The second gap of the optical superlattice 2 cos 2x − 3 cos 4x + 2 cos 6x + 3 cos 8x

An atom on the infinite line has H = −d²/dx² + V with V = 2 cos 2x − 3 cos 4x + 2 cos 6x + 3 cos 8x, of period π, in recoil units. Bound the gap between bands 2 and 3.

Bounds are rounded outwards (lower ones down, upper ones up). Percentages, and bounds on the gap for this V, come from the printed numbers.

V is even, so by Floquet theory gap n lies between the levels aₙ and bₙ that grow out of cos nx and sin nx. Here they are a₂ and b₂, of period π. Subdividing the period proves V ≥ v = −4.79, against −10 from the amplitudes alone.

a₂ is the second level among 1, cos 2x, cos 4x, …, where
V × 1 = 2 cos 2x − 3 cos 4x + 2 cos 6x + 3 cos 8x
V cos 2x = 1 − 1.5 cos 2x + 2 cos 4x + cos 8x + 1.5 cos 10x
V cos 4x = −1.5 + 2 cos 2x + 1.5 cos 4x + cos 6x − 1.5 cos 8x + cos 10x + 1.5 cos 12x
Twice the mean of f(H − E)g, for f and g up to cos 4x, is the matrix

  [−2E, 2, −3]
  [2, 2.5 − E, 2]
  [−3, 2, 17.5 − E]

At E = 3.09 its pivots in Gaussian elimination (exact in sign) are −6.18, 0.0572 and −2.63. As two are negative, min–max gives a₂ < 3.09. On the omitted waves H − E ≥ q² + v − E, where q ≥ 6 is the wave number. So the Schur complement is at least the matrix minus Σ uuᵀ/(q² + v − E), with u each wave's column of couplings. For the lower bound take E = 2.98:

omitted | u | denominator
cos 6x | (2, 0, 1) | 36 − 4.79 − 2.98 = 28.23
cos 8x | (3, 1, −1.5) | 64 − 4.79 − 2.98 = 56.23
cos 10x | (0, 1.5, 1) | 100 − 4.79 − 2.98 = 92.23
cos 12x | (0, 0, 1.5) | 144 − 4.79 − 2.98 = 136.23

The entries that change are
(1, 1): −5.96 − 4/28.23 − 9/56.23 ≈ −6.26175
(1, 2): 2 − 3/56.23 ≈ 1.94665
(1, 3): −3 − 2/28.23 + 4.5/56.23 ≈ −2.99082
(2, 2): −0.48 − 1/56.23 − 2.25/92.23 ≈ −0.52218
(2, 3): 2 + 1.5/56.23 − 1.5/92.23 ≈ 2.01041
(3, 3): 14.52 − 1/28.23 − 2.25/56.23 − 1/92.23 − 2.25/136.23 ≈ 14.41720

The pivots become −6.26, 0.0830 and 1.78. As only one is negative, a₂ ≥ 2.98.

b₂ is the lowest level among sin 2x, sin 4x, sin 6x, …, where
V sin 2x = 1.5 sin 2x − 3 sin 6x + sin 8x + 1.5 sin 10x
V sin 4x = −1.5 sin 4x + sin 6x − 1.5 sin 8x + sin 10x + 1.5 sin 12x
V sin 6x = −3 sin 2x + sin 4x + sin 8x − 1.5 sin 10x + sin 12x + 1.5 sin 14x
Up to sin 6x the matrix is

  [5.5 − E, 0, −3]
  [0, 14.5 − E, 1]
  [−3, 1, 36 − E]

At E = 5.21 its pivots are 0.290, 9.29 and −0.352. As one is negative, b₂ < 5.21. For the lower bound take E = 5.16:

omitted | u | denominator
sin 8x | (1, −1.5, 1) | 64 − 4.79 − 5.16 = 54.05
sin 10x | (1.5, 1, −1.5) | 100 − 4.79 − 5.16 = 90.05
sin 12x | (0, 1.5, 1) | 144 − 4.79 − 5.16 = 134.05
sin 14x | (0, 0, 1.5) | 196 − 4.79 − 5.16 = 186.05

The entries that change are
(1, 1): 0.34 − 1/54.05 − 2.25/90.05 ≈ 0.296512
(1, 2): 0 + 1.5/54.05 − 1.5/90.05 ≈ 0.011095
(1, 3): −3 − 1/54.05 + 2.25/90.05 ≈ −2.993515
(2, 2): 9.34 − 2.25/54.05 − 1/90.05 − 2.25/134.05 ≈ 9.270482
(2, 3): 1 + 1.5/54.05 + 1.5/90.05 − 1.5/134.05 ≈ 1.033220
(3, 3): 30.84 − 1/54.05 − 2.25/90.05 − 1/134.05 − 2.25/186.05 ≈ 30.776959

The pivots become 0.297, 9.27 and 0.414. As none is negative, b₂ ≥ 5.16.

So 2.07 ≤ b₂ − a₂ ≤ 2.23. With other numbers of waves in each sector:

waves | a₂ | b₂ | uncertainty/gap | time
2 | [2.95, 3.14] | [5.11, 5.51] | 27% | 2 ms
3 | [2.987, 3.083] | [5.163, 5.207] | 6.4% | 2 ms
4 | [2.989, 3.073] | [5.166, 5.186] | 4.8% | 3 ms
5 | [2.995, 3.014] | [5.16730, 5.16750] | 0.88% | 2 ms
6 | [2.996262, 2.996326] | [5.16731, 5.16744] | 0.0089% | 2 ms
7 | [2.996263, 2.996287] | [5.1673150, 5.1673234] | 0.0015% | 2 ms
8 | [2.996263, 2.996280] | [5.1673151, 5.1673165] | 0.00085% | 2 ms

The gap therefore lies in [2.1710351, 2.1710535].

Perturbatively, a₂ − b₂ is about twice the amplitude for scattering from wave number −2 to 2. Keeping only forward steps:
−2 → 0 → 2: 1×1/4 ≈ 0.250
−2 → 2: −1.5
Twice their sum is about −2.50, which is 1.15 times the true value.

Changing one amplitude:

amplitude of cos 8x | a₂ − b₂
−3 | [−2.54, −2.53]
0 | [−2.37, −2.36]
1.5 | [−2.27, −2.26]
3 | [−2.18, −2.17]
6 | [−1.97, −1.96]
9 | [−1.76, −1.75]